Ground-state bootstrap of three planar rotors with antiferromagnetic coupling

The angles φⱼ have period 2π, and nⱼ = −i ∂/∂φⱼ has no cut-off. H = n₁² + n₂² + n₃² + V, with
  V = 3 cos(φ₁ − φ₂) + 3 cos(φ₂ − φ₃) + 2 cos 3φ₁ − cos 3φ₃.
Bound the ground energy E₀ on both sides.

Bounds are rounded outwards (lower ones down, upper ones up). Gaps and growth factors come from the printed numbers.

The ground state is invariant under (φ₁, φ₂, φ₃) → (−φ₁, −φ₂, −φ₃). For an angle θ, write i[H, θ] = 2κm with [θ, m] = i, and V′ = i[m, V]. The stationarity of m sin tθ is the recursion 2κt⟨m cos tθ m⟩ = ⟨V′ sin tθ⟩ − ½κt³⟨cos tθ⟩. For instance, at t = 1:
  θ = 3φ₁: κ = 9, m = (1/3)n₁, V′ = −sin(φ₁ − φ₂) − 2 sin 3φ₁
    ⟨m cos θ m⟩ = (−2 − 9⟨cos 3φ₁⟩ − ⟨cos(2φ₁ + φ₂)⟩ + ⟨cos(4φ₁ − φ₂)⟩ + 2⟨cos 6φ₁⟩)/36
  θ = φ₁ − φ₂: κ = 2, m = 0.5n₁ − 0.5n₂, V′ = −3 sin(φ₁ − φ₂) + 1.5 sin(φ₂ − φ₃) − 3 sin 3φ₁
    ⟨m cos θ m⟩ = (−6 − 3⟨cos(φ₁ − φ₃)⟩ − 4⟨cos(φ₁ − φ₂)⟩ − 6⟨cos(2φ₁ + φ₂)⟩ + 6⟨cos(2φ₁ − 2φ₂)⟩ + 3⟨cos(φ₁ − 2φ₂ + φ₃)⟩ + 6⟨cos(4φ₁ − φ₂)⟩)/16
  θ = φ₂ − φ₃: κ = 2, m = 0.5n₂ − 0.5n₃, V′ = 1.5 sin(φ₁ − φ₂) − 3 sin(φ₂ − φ₃) − 1.5 sin 3φ₃
    ⟨m cos θ m⟩ = (−6 − 3⟨cos(φ₁ − φ₃)⟩ − 4⟨cos(φ₂ − φ₃)⟩ + 3⟨cos(φ₂ + 2φ₃)⟩ + 3⟨cos(φ₁ − 2φ₂ + φ₃)⟩ + 6⟨cos(2φ₂ − 2φ₃)⟩ − 3⟨cos(φ₂ − 4φ₃)⟩)/16

For a real periodic F, H is the local energy ε = (H exp F)/exp F plus a positive form in the operators ∂ⱼ − ∂ⱼF. Take
  F = −0.5 cos(φ₁ − φ₂) − 0.6 cos(φ₂ − φ₃) − 0.2 cos 3φ₁ + 0.1 cos 3φ₃
  ∂₁F = 0.5 sin(φ₁ − φ₂) + 0.6 sin 3φ₁
  ∂₂F = −0.5 sin(φ₁ − φ₂) + 0.6 sin(φ₂ − φ₃)
  ∂₃F = −0.6 sin(φ₂ − φ₃) − 0.3 sin 3φ₃
  ε = −0.835 − 0.3 cos(φ₁ − φ₃) + 2 cos(φ₁ − φ₂) + 1.8 cos(φ₂ − φ₃) + 0.2 cos 3φ₁ − 0.3 cos(2φ₁ + φ₂) + 0.18 cos(φ₂ + 2φ₃) − 0.1 cos 3φ₃ + 0.25 cos(2φ₁ − 2φ₂) + 0.3 cos(φ₁ − 2φ₂ + φ₃) + 0.36 cos(2φ₂ − 2φ₃) + 0.3 cos(4φ₁ − φ₂) − 0.18 cos(φ₂ − 4φ₃) + 0.18 cos 6φ₁ + 0.045 cos 6φ₃
A sum of squares proves ε ≥ −4.4, so E₀ ≥ −4.4. With more harmonics,
  F = 0.1 cos(φ₁ − φ₃) − 0.59 cos(φ₁ − φ₂) − 0.75 cos(φ₂ − φ₃) − 0.23 cos 3φ₁ + 0.09 cos 3φ₃ − 0.04 cos(2φ₂ − 2φ₃) − 0.03 cos(4φ₁ − φ₂)
  ε = −1.20915 − 0.2425 cos(φ₁ − φ₃) + 1.8122 cos(φ₁ − φ₂) + 1.439 cos(φ₂ − φ₃) − 0.1585 cos 3φ₁ − 0.4071 cos(2φ₁ + φ₂) + 0.069 cos(2φ₁ + φ₃) − 0.027 cos(φ₁ + 2φ₃) + 0.0216 cos(2φ₂ + φ₃) + 0.2025 cos(φ₂ + 2φ₃) − 0.19 cos 3φ₃ + 0.01 cos(2φ₁ − 2φ₃) − 0.059 cos(2φ₁ − φ₂ − φ₃) + 0.3481 cos(2φ₁ − 2φ₂) − 0.1222 cos(φ₁ + φ₂ − 2φ₃) + 0.4505 cos(φ₁ − 2φ₂ + φ₃) + 0.2425 cos(2φ₂ − 2φ₃) − 0.0915 cos(4φ₁ − φ₃) − 0.1029 cos(4φ₁ − φ₂) + 0.012 cos(3φ₁ − φ₂ + φ₃) + 0.027 cos(φ₁ − 4φ₃) − 0.2025 cos(φ₂ − 4φ₃) + 0.23805 cos 6φ₁ − 0.008 cos(φ₁ + 2φ₂ − 3φ₃) + 0.0472 cos(φ₁ − 3φ₂ + 2φ₃) + 0.12 cos(3φ₂ − 3φ₃) + 0.03645 cos 6φ₃ − 0.012 cos(5φ₁ − φ₂ − φ₃) + 0.0885 cos(5φ₁ − 2φ₂) − 0.0024 cos(4φ₁ + φ₂ − 2φ₃) + 0.0225 cos(4φ₁ − 2φ₂ + φ₃) − 0.0216 cos(2φ₂ − 5φ₃) + 0.0828 cos(7φ₁ − φ₂) + 0.0064 cos(4φ₂ − 4φ₃) + 0.0024 cos(4φ₁ − 3φ₂ + 2φ₃) + 0.00765 cos(8φ₁ − 2φ₂)
Now ε ≥ −4, so E₀ ≥ −4.

At level L, an operator O combines products of up to L of V's exponentials, and of up to L − 1 with one nⱼ. Every state has ⟨O†O⟩ ≥ 0, and the ground state is stationary and has ⟨O†[H, O]⟩ ≥ 0 too. The least and greatest ⟨H⟩ that they allow bound E₀, by exactly checked semidefinite duals. The gap is from the lower bound to the best trial energy, relative to the energy gained from V, −E₀ ≈ 3.23.

L | operators | lower, from ⟨O†O⟩ alone | lower | upper | gap | seconds
1 | 12 | −4.22 | −3.77 | none | 0.17 | 0.06
2 | 68 | −3.305 | −3.262 | 3.22 | 0.010 | 11

Trial states give E₀ ≤ −2.63 (a product state) and E₀ ≤ −3.229 (all |nⱼ| ≤ 9). With constraints left out at level 2:

restriction | lower | distance from the best trial energy grows by
no new operator uses 3φ₁ | −3.44 | ×6.4
no new operator uses φ₂ − φ₃ | −3.44 | ×6.4
no new operator uses 3φ₃ | −3.37 | ×4.3

The constraints bound other means too. The last two columns are uncertified.

mean of | certified at level 2, with ⟨H⟩ ≤ the trial energy | an optimum of ⟨O†O⟩ ≥ 0 at level 1 | product state
cos(φ₁ − φ₂) | [−0.739, −0.693] | −0.75 | −0.72
cos(φ₂ − φ₃) | [−0.731, −0.686] | −0.74 | −0.60
cos 3φ₁ | [−0.306, −0.210] | −0.42 | −0.34
cos 3φ₃ | [0.085, 0.168] | 0.37 | 0.020

Second-order perturbation theory gives −4.78, which is provably too low. The harmonic approximation min V + ½Σω, with min V ≈ −8.351 and ω ≈ 2.81, 4.89, 6.46, gives −1.271, which is provably too high.